Rotational levels of ⁷⁵As⁷⁹Br up to J = 80

For the ³Σ⁻ state of ⁷⁵As⁷⁹Br, with electron spin ignored, let ρ = r/(2.321 Å) > 0 be the scaled bond length and z = 1 − 1/ρ. At rotational quantum number J, in cm⁻¹,

H_J = 0.08142(−d²/dρ² + J(J + 1)/ρ²) + V, V = 293500z² − 378000z³ − 405000z⁴ − 1189000z⁵ + 29000000z⁶.

The constant B = 0.08142 belongs to the reduced mass 38.434 u. V was fitted to CCSD(T)/def2-TZVPP energies from 2.12 to 2.62 Å (rms error 1 cm⁻¹ about its unrounded minimum) and made to keep a single well outside that range; the rounded numbers define H_J.

Bound the lowest eigenvalue E(J) for J ≤ 80, and the rotational constant B₀ = 0.08142⟨1/ρ²⟩ of the J = 0 state. All claims are about this model, not about experiment.

Bounds, including the coefficients of linear ones, the range of B₀'s percentage change and any figure marked "at least", are rounded outwards (lower ones down, upper ones up). Gaps and percentages come from the printed numbers.

By Sturm's theorem V ≥ 235770z² for all z < 1. The right side is Kratzer's potential, 235770/ρ² − 471540/ρ + 235770. Its 1/ρ² term joins the centrifugal one, leaving a Coulomb problem at any J. With g = 235770/0.08142 = 2895725.87 and n = ½ + √(g + (J + ½)²),

E(J) ≥ 235770·(1 − g/n²).

At J = 0, n = 1702.183318 and E ≥ 138.5; at J = 80, n = 1704.086251 and E ≥ 664.4. The curve 237000(z − 0.0005)² − 1, also under V and with its own g = 2910832.72, gives a lower bound β on the next level when n is raised by 1.

Trial functions ρ^p exp(−bρ) have rational moments. For J = 0 take p = 1896 and b = 1894, so that (3792 − k)⟨zᵏ⁺¹⟩ = (4 − 2k)⟨zᵏ⟩ + k⟨zᵏ⁻¹⟩ and ⟨z⟩ = 0.00105, ⟨z²⟩ = 0.000264339, ⟨z³⟩ = 5.567×10⁻⁷, ⟨z⁴⟩ = 2.09×10⁻⁷, ⟨z⁵⟩ = 3.67×10⁻¹⁰ and ⟨z⁶⟩ = 2.75×10⁻¹⁰. The kinetic energy is 0.08142·1894²/3791 = 77.0437 and ⟨V⟩ = 77.5835 − 0.2104 − 0.0846 − 0.0004 + 0.0080. The sum ε, rounded up below, is an upper bound, and with the variance σ² Temple's lower bound is ε − σ²/(β − ε).

J | Kratzer's bound | p | b | ε | σ² | β | Temple's bound
0 | 138.5 | 1896 | 1894 | 154.340 | 16.0 | 414.7 | 154.278
20 | 172.6 | 1896.2 | 1894 | 188.471 | 16.0 | 448.8 | 188.408
40 | 271.8 | 1892.8 | 1890 | 287.566 | 16.2 | 547.7 | 287.503
60 | 435.8 | 1893.9 | 1890 | 451.493 | 16.0 | 711.3 | 451.431
80 | 664.4 | 1891.4 | 1886 | 680.033 | 16.1 | 939.3 | 679.970

At J = 80 the gap between the bounds, relative to the rotational energy 525.7, is 3.0% with Kratzer's curve (300 ms) and 0.012% with Temple's (60 ms, given β). Mixing in the powers ρ^(p−2) to ρ^(p+2) gives [680.015242, 680.015260], or 3.4×10⁻⁶% (4 ms, given β, p and b), and with ρ^(p−4) to ρ^(p+4) the gap is 1.9×10⁻⁷% (6 ms). Those nine functions give 154.322407 ≤ E(0) ≤ 154.322408, 188.452749 ≤ E(20) ≤ 188.452750, 287.547961 ≤ E(40) ≤ 287.547962, 451.475393 ≤ E(60) ≤ 451.475394 and 680.015256 ≤ E(80) ≤ 680.015257.

H_J is linear in λ = J(J + 1), so E is a minimum of linear functions and concave in λ. It lies above the chord from λ = 0 to 6480, and below the line given by the J = 0 trial function, whose ⟨1/ρ²⟩ is 3788²/(3792·3791). For all 81 values of J at once,

154.322 + 0.0811254λ ≤ E(J) ≤ 154.34 + 0.0812698λ.

At J = 40 (λ = 1640) this reads 287.367656 ≤ E ≤ 287.622472. The chord loses 0.18 there, against 16 for Kratzer's curve.

B₀ is the slope at λ = 0, so it lies between the slopes of the chords on either side. The operator is just as well defined for the unphysical λ = ±¼. Thirteen functions give E ≥ 154.3020892300 at λ = −¼, E ≤ 154.3224072887 at 0 and E ≥ 154.3427253444 at ¼, so 0.081272222 ≤ B₀ ≤ 0.081272235. Zero-point motion thus changes the rotational constant of ⁷⁵As⁷⁹Br by −0.1816% to −0.1814%. Dunham's first-order estimate, with ω = 2√(0.08142·293500) and a₁ = −378000/293500 − 2, is B + 3B²(1 + a₁)/ω = 0.081272829, too high by at least 5.9×10⁻⁷.

Concavity also makes the rigid rotor E(0) + B₀λ an upper bound. Its certified excess, beside the usual centrifugal estimate (0.08142²/293500)λ², is:

J | excess | estimate
20 | [0.0039902, 0.0039977] | 0.00398431
40 | [0.060889, 0.060913] | 0.060749
60 | [0.303345, 0.303396] | 0.302563
80 | [0.951148, 0.951235] | 0.94843

At J = 80 the estimate is too low by at least 0.0027.

Gaps and ratios use the printed bounds unless stated. Intermediate decimals and uncertified values are each rounded from full precision.